Coupled CH₃ and CD₃ tops in isobutyramide

In isobutyramide (SMILES CC(C)C(N)=O), with the dihedral O–C–C–H near 180°, top 1 is a CH₃ on C and top 2 a CD₃ on C. Let φᵢ be top i's angle from the potential's minimum, right-handed about the bond that points out to it. With pᵢ = −i∂/∂φᵢ, yᵢ = 1 − cos 3φᵢ and sᵢ = sin 3φᵢ, the model on the torus is, in cm⁻¹,

H = 5.35p₁² + 2.73p₂² − 0.03p₁p₂ + 618y₁ + 618y₂ + 54y₁y₂ − 114s₁s₂.

The potential was fitted to MP2/def2-TZVP energies of relaxed structures (rms error 30 cm⁻¹), and the kinetic terms come from the moments of inertia; the rounded numbers define H. Each pᵢ is conserved modulo 3. Let E(σ₁,σ₂) be the lowest level with pᵢ ≡ σᵢ, and bound E(0,0), E(1,0), E(0,1), E(1,1) and E(1,−1) well enough to order them. All claims are about this model, not about experiment.

Bounds, including derived ones and the separated tops' levels, are rounded outwards (lower ones down, upper ones up), unless marked ≈. The percentage comes from the printed numbers.

First separate the tops, using −0.03p₁p₂ ≥ −0.015(p₁² + p₂²), 54y₁y₂ ≥ 0 and −114s₁s₂ ≥ −57(s₁² + s₂²). Then H ≥ h₁ + h₂, with h₁ = 5.335p₁² + 618y₁ − 57s₁² and h₂ = 2.715p₂² + 618y₂ − 57s₂². Plane waves with a bounded tail give their two lowest levels from below: h₁ has 108.768 and 323.276 for σ = 0, and 108.768 and 323.276 for σ = ±1; h₂ has 77.881 and 232.263 for σ = 0, and 77.881 and 232.263 for σ = ±1. The sum of the two tops' lowest levels bounds a sector's lowest level. The smaller sum with one top excited, β, bounds its next level.

In every sector the separable bound is 186.649, and β = 341.031.

Against the upper bound E(0,0) ≤ 204.173244 found below, this is 17.5 too low (8.6% of E(0,0), in 400 ms), whereas the product state closest to the last Ritz vector below gives E(0,0) ≤ 204.84, 0.67 higher. Switching on one coupling at a time (uncertified), −0.03p₁p₂ moves the level by −0.00037 and leaves a slack of 0.39; 54y₁y₂ moves the level by 0.37 and leaves a slack of 0.37; −114s₁s₂ moves the level by −0.70 and leaves a slack of 17.

In waves with pᵢ = σᵢ + 3kᵢ, the diagonal is the kinetic energy plus 1290, and the elements for a step in (p₁, p₂) are −336 for ±(3, 0), −336 for ±(0, 3), 42 for ±(3, 3) and −15 for ±(3, −3). Keep |kᵢ| ≤ M. The Ritz vector's mean and variance, evaluated exactly, go into Temple's inequality with β. In the table it first beats the separable bound at M = 4, where it is 204.714 − 563.38/(341.031 − 204.714) ≈ 200.58 for E(0,0). Differences between sectors are taken before the levels' bounds are rounded.

M | E(0,0) | E(1,0) − E(0,0) | E(0,1) − E(0,0) | E(1,1) − E(1,−1) | time
1 | no bound | no bound | no bound | no bound | 9 ms
2 | [10, 243] | [−242, 235] | [−237, 234] | [−251, 251] | 20 ms
3 | [176, 210] | [−36, 35] | [−36, 35] | [−39, 39] | 30 ms
4 | [200.5, 204.8] | [−4.5, 4.2] | [−4.8, 4.3] | [−6, 6] | 50 ms
5 | [203.87, 204.21] | [−0.36, 0.34] | [−0.44, 0.35] | [−0.47, 0.47] | 70 ms
6 | [204.157, 204.175] | [−0.018, 0.018] | [−0.026, 0.019] | [−0.028, 0.028] | 100 ms
7 | [204.17270, 204.17329] | [−0.0006, 0.0006] | [−0.0010, 0.0007] | [−0.0011, 0.0011] | 100 ms
8 | [204.173231, 204.173245] | [−1.0×10⁻⁵, 1.7×10⁻⁵] | [−2.5×10⁻⁵, 1.4×10⁻⁵] | [−2.6×10⁻⁵, 2.6×10⁻⁵] | 200 ms
9 | [204.173243, 204.173244] | [3.65×10⁻⁶, 4.06×10⁻⁶] | [−4.4×10⁻⁷, 2.2×10⁻⁷] | [−4.5×10⁻⁷, 4.5×10⁻⁷] | 300 ms
10 | [204.173243, 204.173244] | [3.8535×10⁻⁶, 3.8580×10⁻⁶] | [−4.3×10⁻⁹, 3.4×10⁻⁹] | [−6×10⁻⁹, 6×10⁻⁹] | 300 ms
11 | [204.173243, 204.173244] | [3.8557×10⁻⁶, 3.8558×10⁻⁶] | [0.939×10⁻⁹, 1.004×10⁻⁹] | [−4.7×10⁻¹¹, 4.7×10⁻¹¹] | 400 ms
12 | [204.173243, 204.173244] | [3.8557×10⁻⁶, 3.8558×10⁻⁶] | [9.8515×10⁻¹⁰, 9.8556×10⁻¹⁰] | [−3.0×10⁻¹³, 3.0×10⁻¹³] | 600 ms
13 | [204.173243, 204.173244] | [3.8557×10⁻⁶, 3.8558×10⁻⁶] | [9.8544×10⁻¹⁰, 9.8545×10⁻¹⁰] | [−1.5×10⁻¹⁵, 1.5×10⁻¹⁵] | 900 ms

The sign of E(1,0) − E(0,0) is fixed at M = 9, the sign of E(0,1) − E(0,0) is fixed at M = 11 and the sign of E(1,1) − E(1,−1) stays open. The splitting E(1,0) − E(0,0) is 115.59 to 115.60 kHz. For independent tops the splittings would add; here the mean of E(1,±1) departs from that by an amount in [−1.9×10⁻¹⁵, 2.0×10⁻¹⁵].

Gaps and ratios use the printed bounds unless stated. Intermediate decimals and uncertified values are each rounded from full precision. The conclusions use the row M = 13.